Bosons with pair hopping on the stacked honeycomb lattice at filling 1

Each site of the infinite stacked honeycomb lattice (honeycomb layers directly above one another) holds any number of bosons, n = b†b. A site has 3 in-plane bonds and 2 interlayer bonds.
H = −Σ_in-plane K_ij − ½ Σ_interlayer K_ij + Σ u_i, with K_ij = b_i†b_j + ½b_i†²b_j² + h.c. and u = 6n(n − 1).
Bound e, the lowest energy per site at mean density ⟨n⟩ = 1.

Bounds and percentage ranges are rounded outwards (lower ends down, upper ends up). Gaps and other percentages come from the printed numbers.

Anderson's bound writes H as a sum of overlapping cluster Hamiltonians h, each at least its lowest level. Single bonds need no chemical potential here. Each h conserves N = Σ n, so small N can be diagonalized (levels at or near the minimum are rounded down, to certified floors). For the tail of large N, h is bounded by a sum of one-site floors, since K_ij ≤ κ_i + κ_j with κ = ½n + ½n².
An in-plane bond has h = −K₁₂ + ¼(u₁ + u₂). On |1, 1⟩, |2, 0⟩ (symmetrized) it is [0, −2; −2, 2]. For N = 0…2 the lowest levels are 0, −1, −1.2361. For whole n the floor is n² − 2n ≥ n − 2 on each end, so h ≥ N − 4, which is at least −1 from N = 3 on.
An interlayer bond has 1/2 times the h of an in-plane bond.
So e ≥ 3/2 × (−1.2361) − 0.6181 ≥ −2.473.

For the star of bonds around a site, let h be 0.57u − 1.49n at the centre, plus the mean of 0.34u − 0.45n − 1.5K over its 3 in-plane neighbours, plus the mean of 0.09u − 0.02n − 0.5K over its 2 interlayer neighbours. For N = 0…9 the lowest levels are 0, −1.967, −2.644, −3.106, −3.398, −3.558, −3.5917, −3.47, −3.206, −2.807, and none is below −2.274 from there to N = 14. For whole n the floor is 2.42n² − 5.91n ≥ 0.7n − 4.19 on the centre, 0.43n² − 1.08n ≥ 0.7n − 1.84 on each of 3 tips and 0.145n² − 0.405n ≥ 0.7n − 2.1 on each of 2 tips, so h ≥ 0.7N − 13.91, which is at least −3.41 from N = 15 on. The stars add up to H with u replaced by u − 1.96n, so e ≥ 1.96 − 3.5917 ≥ −1.632.

Trial states bound e from above. The best Gutzwiller product of one-site states that was found has probabilities P(0), P(1), … ≈ 0.203, 0.617, 0.158, 0.020, 0.002, <0.001, … with |⟨b⟩| = 0.91. From its unrounded amplitudes, on-site energy 2.7394 and hopping −3.9641 give e ≤ −1.224. Products of clusters of 2 sites, holding 1/3 of the in-plane bonds, give −1.253. Those of 4 sites, holding 1/2 of the in-plane bonds, give −1.269.

In the table, a cluster's bonds first have equal weights within a class, each with its share of its ends. Then each u, n and bond gets its own weight. The chemical potential is optimized for every entry. Sectors up to the listed N are certified one by one, on symmetric states, which hold the lowest level by Perron–Frobenius. Gaps from the reweighted bounds to −1.269 are relative to T = 3.93, the size of the hopping energy in the cluster product.
clusters | sites | N ≤ | states in the largest sector | e ≥ (equal) | e ≥ (reweighted) | gap | seconds
bonds | 2, 2 | 24 | 13 | −2.473 | −2.473 | 31% | 0.2
4-rings | 4 | 8 | 45 | −1.954 | −1.954 | 17% | 0.04
stars | 6 | 17 | 3456 | −1.648 | −1.632 | 9.2% | 2
two 4-rings on one bond | 6, 6 | 13 | 2184 | −1.772 | −1.689 | 11% | 2

Once averaged over the lattice's symmetries, a state has the same ⟨n⟩, ⟨u⟩ and ⟨K⟩ throughout each class, and reweighting exploits that. The optimum of the equally weighted stars has these uncertified averages:
part | averages | its best share of the class's u or K
α: 1 site of degree 5 | ⟨n⟩ = 1.00, ⟨u⟩ = 2.45 | 0.57
β: 3 sites of degree 1 | ⟨n⟩ = 1.01, ⟨u⟩ = 2.20 | 0.34
γ: 2 sites of degree 1 | ⟨n⟩ = 0.99, ⟨u⟩ = 1.84 | 0.09
3 in-plane bonds α–β | ⟨K⟩ = 2.01 | 1.00
2 interlayer bonds α–γ | ⟨K⟩ = 1.84 | 1.00
After reweighting, ⟨u⟩ = 2.34 on sites, ⟨K⟩ = 2.00 on in-plane bonds and ⟨K⟩ = 1.93 on interlayer bonds. Leaving the weights of n or of u unoptimized gives −1.635 or −1.647. With all weights free, also making equivalent sites agree on every P(n) up to n = 4 adds nothing visible. At the reweighted optimum (−1.632) the 6-site cluster has N = 6, and P(n) ≈ 0.180, 0.655, 0.152, 0.013, <0.001, … on a site of degree 5, against 0.199, 0.624, 0.157, 0.019, 0.001, <0.001, … in the cluster product. Thus −1.632 ≤ e ≤ −1.269, and the Gutzwiller bound is too high by 1.1% to 11% of T.

With the hopping scaled by s, using reweighted stars:
s | e ≥ | Gutzwiller e ≤ | its largest |⟨b⟩|
1/4 | −0.046 | 0.000 | 0
1/2 | −0.249 | 0.000 | 0
3/4 | −0.767 | −0.371 | 0.78
5/4 | −2.707 | −2.307 | 0.95
As e is concave in s, the true hopping energy at s = 1 is at least (−2.707 + 1.269)/0.25 = −5.752 and at most (−1.269 + 0.249)/0.5 = −2.04.